Lower bounds from smaller clusters, for charges (+4, −1, −1, −2) of masses (10, 1, 1, 1)

Four point charges move in continuous three-dimensional space, with H = Σ pᵢ²/2mᵢ + Σᵢ<ⱼ qᵢqⱼ/rᵢⱼ and ħ = 1. Particles 1 to 4 have charges +4, −1, −1, −2 and masses 10, 1, 1, 1. E is the bottom of the spectrum, at zero total momentum, with identical particles symmetric in space. Labels such as 12 name groups of particles. Bound E by splitting H.

Bounds are rounded outwards (lower ones down, upper ones up). Gaps, and percentages of them, come from the printed numbers.

If H is split into pieces, E is at least the sum of their ground energies. An attraction −g/r with kinetic energy νk²/2, where the momentum k is conjugate to the separation, has the ground energy −g²/(2ν). An isolated pair has ν = 1/mᵢ + 1/mⱼ:
attracting pairs | g | ν | energy alone
12, 13 | 4 | 1.1 | −80/11
14 | 8 | 1.1 | −29.09

Drop the repulsions (23, 24, 34) and divide each particle's kinetic energy equally among its attractions. Rounded down, the pairs get ν₁₂ = ν₁₃ = ν₁₄ = 31/30, so E ≥ −½[2 × 16/(31/30) + 64/(31/30)] ≥ −46.46. Better, particle 1 gives all to 14. Then ν₁₂ = ν₁₃ = 1; ν₁₄ = 1.1, and E ≥ −½[2 × 16/1 + 64/1.1] ≥ −45.10.

At zero total momentum p₁ can be eliminated, and any combination Σcₙpₙ with cⱼ − cᵢ = 1 (and c₁ = 0) is conjugate to the separation of i and j. A semidefinite program picks
k₁₂ = p₂ + 0.043p₃ + 0.018p₄, ν₁₂ = 1.091
k₁₃ = 0.043p₂ + p₃ + 0.018p₄, ν₁₃ = 1.091
k₁₄ = 0.072p₂ + 0.072p₃ + p₄, ν₁₄ = 1.099
To three decimals, Σνk² is 1.099p₂² + 1.099p₃² + 1.1p₄² + 0.199p₂·p₃ + 0.199p₂·p₄ + 0.199p₃·p₄, and twice the kinetic energy is 1.1p₂² + 1.1p₃² + 1.1p₄² + 0.2p₂·p₃ + 0.2p₂·p₄ + 0.2p₃·p₄. Unrounded, the latter minus the former is positive semidefinite. So E ≥ −½[2 × 16/1.091 + 64/1.099] ≥ −43.79.

A triple can also keep part of a repulsion. Each takes a positive part of the kinetic form, which fixes its three ν (rounded here, with their shares of the isolated values; the rest of each is spent in triples that lack that pair). Its energy is at least inf (hφ)/φ for its Hamiltonian h and any φ > 0 (Barta). Here log φ is a polynomial of 255 terms in compactified distances, and Bernstein expansions verify the infimum. With optimized shares:
123: potential −1.28/r₁₂ − 1.28/r₁₃ + 1/r₂₃, with ν₁₂ = 0.4852 (44%), ν₁₃ = 0.4852 (44%), ν₂₃ = 0.7601 (38%). Its pair 12 alone would have −1.688, and the triple is above −2.030.
124 (and likewise 134): potential −2.72/r₁₂ − 4/r₁₄ + 2/r₂₄, with ν₁₂ = 0.6148 (56%), ν₁₄ = 0.5500 (50%), ν₂₄ = 0.9647 (48%). Its pair 14 alone would have −14.55, and the triple is above −15.257.
So E ≥ −2.030 − 2 × 15.257 ≥ −32.55.

From above, 200 correlated Gaussians give E ≤ −32.32, in ball arithmetic. Relative to that energy:
pieces | E ≥ | gap | seconds
pairs, equal shares | −46.46 | 44% | –
pairs, tuned shares | −45.10 | 40% | –
pairs, mixed momenta | −43.79 | 35% | 0.03
triples | −32.55 | 0.71% | 39
Thus −32.55 ≤ E ≤ −32.32, from the row for triples. Triples close 98% of the gap that pairs leave.

The rest is uncertified. The triples' own trial energies add up to −32.44, so up to about 48% of their gap comes from bounding them, and the rest from the splitting. With the repulsions dropped, the best triples would give about −43.8. In the Gaussian state the repulsion is 1.07 (23) and 6.84 (24, 34), or 69% of the pairs' gap of 11.47. Each triple's mean in that state exceeds its bound. The last column is the loss, relative to |E|, of the best splitting without that triple and its copies.
triple | mean | excess, over all copies | loss without it
123 | −1.985 | 0.045 | 3.7%
124 (×2) | −15.171 | 0.172 | 28%

The relaxations' optimal ⟨1/r⟩, beside the Gaussian state's:
pairs | coupling | pairs' optimum | triples' optimum | Gaussians
12, 13 | −4 | 3.67 | 2.0 | 1.95
14 | −8 | 7.28 | 7.1 | 7.12
23 | +1 | dropped | 1.0 | 1.07
24, 34 | +2 | dropped | 1.7 | 1.71